An electron in a layer with an electric field and a Neumann wall: Temple and Lehmann bounds

In effective atomic units, H = −½ d²/dz² − 0.02z acts in the 1D continuum region 0 < z < 10, with ψ = 0 at z = 0 and ∂ψ/∂z = 0 at z = 10. The electric force is 0.02, towards the right wall. Enclose E, the second level.

Bounds, including intermediate ones, are rounded outwards (lower ones down, upper ones up). Gaps and percentages come from the printed numbers.

If E < ρ ≤ E₃, the third level, then (H − E)(H − ρ) ≥ 0. That gives Temple's E ≥ ⟨H⟩ − variance/(ρ − ⟨H⟩) whenever ⟨H⟩ < ρ. Since −0.02z ≥ −0.2, and the third level without it is at least 0.3084, E₃ ≥ 0.1084. Rounding down, take ρ = 0.1.

Put z = 10x and write ψ = f(x). On 0 < x < 1,
  Hf = [−f″ − 40x f]/200.
The measure is dx, and f needs f(0) = 0 and f′(1) = 0. The first three basis functions are
  f₁ = 2x − x²,  Hf₁ = 1/100 − (2/5)x² + (1/5)x³
  f₂ = 3x² − 2x³,  Hf₂ = −3/100 + (3/50)x − (3/5)x³ + (2/5)x⁴
  f₃ = 4x³ − 3x⁴,  Hf₃ = −(3/25)x + (9/50)x² − (4/5)x⁴ + (3/5)x⁵
i, j | ⟨fᵢ, fⱼ⟩ | ⟨fᵢ, Hfⱼ⟩ | ⟨Hfᵢ, Hfⱼ⟩
1, 1 | 8/15 | −1/15 | 1991/210000
1, 2 | 13/30 | −247/4200 | 41/5000
2, 2 | 13/35 | −179/3500 | 4603/630000
1, 3 | 38/105 | −1091/21000 | 761/105000
2, 3 | 9/28 | −949/21000 | 803/126000
3, 3 | 2/7 | −209/5250 | 97091/17325000

The 2×2 secular equation 182000ε² + 18872ε − 865 = 0 has roots −0.13810 and 0.034414 (rounded up), so E ≤ 0.034414. Lehmann's vector, which maximizes the Temple bound, is near
  f = 9f₁ − 10f₂ = 18x − 39x² + 20x³,
  Hf = 39/100 − (3/5)x − (18/5)x² + (39/5)x³ − 4x⁴,
with ⟨H⟩ = 5/164 ≈ 0.0305 and variance 0.008713. Subtracting 0.008713/0.0695 ≈ 0.125 gives E ≥ −0.095.
The 3×3 secular equation ε³ − 0.142955ε² − 0.0367098ε + 4.16939e-4 ≈ 0 has roots −0.14016, 0.010929 and 0.27220 (rounded up), so E ≤ 0.010929. Lehmann's vector is near
  f = 5f₁ + 4f₂ − 11f₃ = 10x + 7x² − 52x³ + 33x⁴,
  Hf = −7/100 + (39/25)x − (199/50)x² − (7/5)x³ + (52/5)x⁴ − (33/5)x⁵,
with ⟨H⟩ = 391/32400 ≈ 0.012068 and variance 4.888e-4. Subtracting 4.888e-4/0.08793 ≈ 0.005559 gives E ≥ 0.00650.

More polynomials close the gap, which is given relative to Δ = E₃ − E ≈ 0.199:
functions | Ritz upper | Temple with Ritz's vector | Lehmann lower | gap/Δ | seconds
2 | 0.04 | −0.11 | −0.10 | 0.70 | 0.002
3 | 0.0110 | 0.0009 | 0.0065 | 0.023 | 0.003
4 | 0.0108 | 0.0056 | 0.0071 | 0.019 | 0.004
5 | 0.01042 | 0.00936 | 0.00992 | 0.0025 | 0.006
7 | 0.0103866 | 0.0103766 | 0.0103813 | 2.7e-5 | 0.01
9 | 0.0103864002 | 0.0103863948 | 0.0103863969 | 1.7e-8 | 0.01

The lower bound that each floor gives, with three functions (the last is min Hψ/ψ for a polynomial with two nodes):
floor | ρ | Lehmann
potential's minimum | 0.1084 | 0.00704
local energy | 0.209 | 0.00973
At ρ = 0.1, raising the lower bound from 0.0065 to 0.0103863969 closes 86% of the 3-function gap.

Local-energy bounds on the same level as the outer wall moves:
outer wall's z | lower | upper
7 | 0.15501 | 0.15502
9 | 0.04620 | 0.04621
10 | 0.01038 | 0.01039
13 | −0.06737 | −0.06736
The level crosses zero between z = 10 and 13.